Barta's bound for the XY model on an 18-site fragment of the face-centred cubic lattice

For 18 spins 1/2, H = Σ (−SᵢˣSⱼˣ − SᵢʸSⱼʸ) over 33 bonds: the path 14–15–…–18, 1–2, 1–4, 1–5, 1–6, 2–3, 2–5, 2–6, 3–6, 4–5, 4–8, 5–6, 5–9, 7–8, 7–10, 7–11, 7–13, 8–10, 8–12, 8–13, 9–14, 9–15, 10–12, 10–13, 11–13, 12–14, 14–16, 14–17, 15–17, 16–18. Bound the lowest energy E with total Sᶻ = 0, and the step from E to the lowest energy with Sᶻ = 1.

Bounds are rounded outwards (lower ones down, upper ones up) unless marked “about”, and the stars' minima are rounded down. Errors and the step's range come from the printed bounds.

Every exchange element is −1/2, though the graph has odd loops, so E ≥ min Hψ/ψ for any ψ > 0 on the 48,620 configurations with 9 spins down. If a counts antiparallel bonds, ψ = 1 has Hψ/ψ = −0.5a. As a is at most 27 and averages 33×2×9×9/(18×17) = 297/17, −13.5 ≤ E ≤ −8.735.

Take ψ = tᵃ with t = 1.12. Exchanging an antiparallel bond's spins adds −½t^(the change in a) to the diagonal energy. The worst configuration at 12 of the 21 values of a:
a | configurations | down spins of the worst | Hψ/ψ
27 | 2 | {2,4,6,7,9,12,13,16,17} | −½(12t⁻² + 9t⁻³ + 6t⁻⁴) ≥ −9.893
24 | 54 | {2,4,6,8,9,11,12,16,17} | −½(4t + 2 + t⁻¹ + 10t⁻² + 5t⁻³ + 2t⁻⁴) ≥ −10.088
22 | 1008 | {3,4,5,8,9,10,11,16,17} | −½(t³ + 3t + 4 + 6t⁻¹ + 8t⁻²) ≥ −10.250
21 | 3184 | {2,5,6,7,8,13,14,16,17} | −½(18 + 3t⁻¹) ≥ −10.340
20 | 6162 | {1,2,6,7,8,13,14,15,16} | −½(t² + 5t + 12 + 2t⁻¹) ≥ −10.321
18 | 7842 | {1,2,6,7,10,13,15,16,17} | −½(3t³ + 9t + 6) ≥ −10.148
16 | 5232 | {3,4,7,8,9,13,14,15,16} | −½(t⁴ + t³ + 7t² + 2t + 5) ≥ −9.500
14 | 2532 | {3,4,7,8,10,13,15,16,17} | −½(2t⁴ + 3t³ + 4t² + 3t + 2) ≥ −8.870
12 | 884 | {1,2,5,6,9,11,12,14,15} | −½(2t⁴ + 4t³ + 6t²) ≥ −8.147
10 | 336 | {3,7,8,9,10,12,13,14,15} | −½(2t⁶ + 2t³ + 6t²) ≥ −7.142
8 | 138 | {1,2,4…8,10,12} | −½(2t⁶ + t³ + 4t² + 1) ≥ −5.686
6 | 12 | {1…6,8,10,12} | −½(2t⁶ + 2t³ + 2t²) ≥ −4.634
The other values of a give at least −10.257, so E ≥ −10.340. Raising t worsens the row a = 20, and lowering it a = 21. Numerically, those values of a hold 24% and 18% of the true state's weight.

For comparison, a star of d bonds with Sᶻ = m has its lowest level at −Δ/4 − ½√((d+1)²/4 + (Δ² − 1)m²) if |m| ≤ (d − 1)/2, where Δ = 0 is the zz coupling. Its polarized states, at Δd/4, lie higher. H is half the sum of the stars of 2, 3, 4 and 5 bonds around every site, with the minima −½√(1.5² − 1×0.5²), −4/4, −½√(2.5² − 1×0.5²) and −6/4, so E ≥ ½(−3×0.708 − 3×1 − 9×1.225 − 3×1.5) = −10.3245.

The eigenvector certifies −9.58557 ≤ E ≤ −9.58556. Barta's and Rayleigh's bounds, each optimized, with parameters counted after symmetry and errors relative to that upper end:
  tᵃ (1 parameter, 0.1 s): −10.334 (7.8%) and −9.349 (2.5%)
  a factor per bond (8 parameters, 0.3 s): −10.105 (5.4%) and −9.398 (2.0%)
  + pairs at distance 2 (16 parameters, 0.8 s): −9.848 (2.7%) and −9.538 (0.50%)
  + all pairs (31 parameters, 1 s): −9.709 (1.3%) and −9.5818 (0.039%)
Rayleigh's best t is about 1.210, and at its unrounded value Barta's bound is about −11.1.

With 8 spins down, such functions give [−9.566, −9.4557]. So by them alone the step lies between −9.566 + 9.5818 = 0.0158 and −9.4557 + 9.709 = 0.2533. That sector's eigenvector certifies [−9.45779, −9.45778], and the two eigenvectors narrow the difference to [0.12777, 0.12779].